Is there a complete gap above band 4 of a rectangular lattice with plane group p2gg?

An atom in the infinite continuum has H = −∇² + V with

V = 2 cos x cos y − cos 2x + 0.8 sin x sin 2y.

The coordinates are the phases bᵢ·r of the cell's reciprocal basis, so ∇² = ∂x² + 1.5∂y², with energies in units of ħ²b₁²/2m. Reciprocal vectors G = (h, j) have integer entries, and |G|² = h² + 1.5j². Bound Δ = min E₅(k) − max E₄(k), over the whole Brillouin zone of the primitive cell.

Bounds are rounded outwards (lower ones down, upper ones up), and squared distances are rounded up. Percentages and bounds on Δ come from the printed numbers, unless marked “before rounding” or “by slope”.

Term by term V ≥ −(2×1 + 1×1 + 0.8×1) = −3.8, and subdividing the cell proves V ≥ v = −3.01. Treated as separate oscillators (uncertified), the wells give Δ ≈ 1.7.

well at (in units of π) | per primitive cell | V | curvatures κ | quanta √(2κ) | lowest level
(0, 1) | 2 | −3.00 | 2.03, 6.97 | 2.01, 3.73 | −0.13

Symmetry and time reversal leave 1/4 of the zone, a quadrilateral with corners Γ = (0, 0), X = (1/2, 0), Y = (0, 1/2) and S = (1/2, 1/2), where |k|² ≤ 5/8. Plane waves up to a cutoff give upper bounds. On the rest H(k) ≥ d(G) = (|G| − |k|max)² − 3.01. If every d exceeds 2.3, subtracting Σ V|G⟩⟨G|V/(d − 2.3) over them (Schur) gives a lower matrix, whose levels below 2.3 are lower bounds at every k. Where a coarse search puts the edges, the two matrices give:

G² up to | waves | least d | E₄ at (2/5, 0) | E₅ at (0, 3/10)
4 | 11 | (√5.5 − 0.791)² − 3.01 ≈ −0.6 | ≤ 1.5873, no lower bound | ≤ 1.6351, no lower bound
9 | 23 | (√10 − 0.791)² − 3.01 ≈ 2.6 | [0.6516, 1.3928] | [1.1346, 1.4870]
17.5 | 51 | (√22 − 0.791)² − 3.01 ≈ 12.2 | [1.36926, 1.36968] | [1.44559, 1.44655]
38.5 | 103 | (√40 − 0.791)² − 3.01 ≈ 27.6 | [1.3694406, 1.3694416] | [1.4460360, 1.4460369]

With 103 waves, the symmetry points and corners show that Δ ≤ 1.6384 − 1.3573 = 0.2811:

k | levels for V = 0 | lower bands, roughly | E₄ | E₅
Γ | 0, 1 (×2), 3/2 (×2) | −0.645, −0.358, 1.210 | [1.2759, 1.2760] | [1.8005, 1.8006]
X | 1/4 (×2), 7/4 (×4) | −0.518, −0.518, 1.357 | [1.3573, 1.3574] | [1.6415, 1.6416]
Y | 3/8 (×2), 11/8 (×4) | −0.482, −0.482, 1.054 | [1.0539, 1.0540] | [1.6383, 1.6384]
S | 5/8 (×4), 21/8 (×4) | −0.471, −0.471, 0.863 | [0.8634, 0.8635] | [2.2498, 2.2499]

In between, use that H(k) − |k|² is affine in k. Cut the domain into six cells and freeze the four lowest states of each centre. Their top Ritz value is at least E₄ and convex in k, so the corners prove E₄ ≤ 1.5209, as the worst cell keeps the better bound that the same test gave on a larger cell, from which it was cut:

corners | top Ritz value there | bound kept from a larger cell
Γ, (0, 1/4), (1/4, 1/4) | 1.3491, 1.3381, 1.4954 | –
Γ, (1/4, 0), (1/4, 1/4) | 1.3419, 1.3544, 1.5358 | 1.5209 on Γ, X, (1/4, 1/4)
(0, 1/4), Y, (1/4, 1/4) | 1.3632, 1.1187, 1.2705 | –
(1/4, 0), X, (1/4, 1/4) | 1.4660, 1.4519, 1.3488 | –
(1/4, 1/4), Y, S | 1.2176, 1.1778, 0.8984 | –
(1/4, 1/4), X, S | 1.2185, 1.5126, 0.9082 | –

For E₅, cut the domain afresh, and in each cell add to the lower matrix a large multiple of the projector on the centre's four lowest states. That has rank four, so the least eigenvalue μ is still at most E₅. For any point c, μ − |k − c|² is concave in k, so its least value at the corners bounds the whole cell. With rounded entries this gives E₅ ≥ 1.3905, as the two worst cells each keep the better bound that the same test gave on a larger cell, from which they were cut:

corners | μ there | c | squared distance to c | least difference | bound kept from a larger cell
Γ, (0, 1/4), (1/4, 1/4) | 1.7597, 1.4137, 1.3236 | (1/4, 1/4) | 0.1563, 0.0625, 0 | 1.3236 | 1.3905 on Γ, Y, (1/4, 1/4)
Γ, X, (1/4, 1/4) | 1.7047, 1.5154, 1.4021 | (0.28, 0.22) | 0.1510, 0.1210, 0.0023 | 1.3944 | –
(0, 1/4), Y, (1/8, 3/8) | 1.3981, 1.6200, 1.5440 | (0, 1/4) | 0, 0.0938, 0.0391 | 1.3981 | –
(0, 1/4), (1/8, 3/8), (1/4, 1/4) | 1.3698, 1.5615, 1.5932 | (0, 1/4) | 0, 0.0391, 0.0625 | 1.3698 | 1.3905 on Γ, Y, (1/4, 1/4)
(1/4, 1/4), Y, S | 1.6103, 1.4919, 2.1960 | (0.03, 0.47) | 0.1210, 0.0023, 0.2223 | 1.4893 | –
(1/4, 1/4), X, S | 1.5989, 1.5112, 2.2194 | (0.45, 0.05) | 0.1000, 0.0063, 0.3063 | 1.4989 | –

Conversely, E₄ ≥ 1.3723344 at about (0.331, 0.061) and E₅ ≤ 1.4397201 at about (0, 0.272), both found by the bisection below, so Δ ≤ 0.0673857. The slack is the distance to that, as a share of its size. Now bisect the worst cell repeatedly, each half keeping its parent's bound if that is better. Here the corner values and distances aren't rounded. For comparison, the last column uses only that √(E + 3.01) has slope at most 1 in k, with at least as many cells.

cells | max E₄ ≤ | min E₅ ≥ | Δ ≥ | slack | time | Δ ≥, by slope
2 + 2 | 1.9903 | 1.2097 | −0.7806 | 1258% | 16 ms | −3.3968
6 + 6 | 1.5209 | 1.3905 | −0.1304 | 294% | 63 ms | −1.8915
24 + 24 | 1.3969 | 1.4357 | 0.0388 | 42% | 0.3 s | −0.8184
100 + 100 | 1.3744 | 1.4397 | 0.0653 | 3.1% | 1.2 s | −0.2580
400 + 100 | 1.3723376 | 1.4397190 | 0.0673814 | 0.0064% | 2.3 s | −0.0351

So 0.0673814 ≤ Δ ≤ 0.0673857, and the gap is complete. Before rounding, the cutoff's uncertainty in the two levels behind the upper bound makes up 43% of this interval. Discarding the cells whose bounds rule them out puts the maximum within 0.024 of (0.331, 0.061) and the minimum within 0.003 of (0, 0.272), up to symmetry, so the gap is indirect. The symmetry points and corners alone overestimate Δ by at least 1.6383 − 1.3574 − 0.06739 = 0.21351. The oscillator estimate is about 25 times the gap.

The same proof at other depths gives:

V scaled by | max E₄ | min E₅ | Δ
0.25 | [1.6839, 1.6841] | [1.3853, 1.3854] | [−0.2988, −0.2985]
0.5 | [1.5867, 1.5872] | [1.4075, 1.4076] | [−0.1797, −0.1791]
0.75 | [1.4846, 1.4852] | [1.4293, 1.4294] | [−0.0559, −0.0552]
1 | [1.3723344, 1.3723376] | [1.4397190, 1.4397201] | [0.0673814, 0.0673857]

The gap opens between 0.75 and 1 times this depth.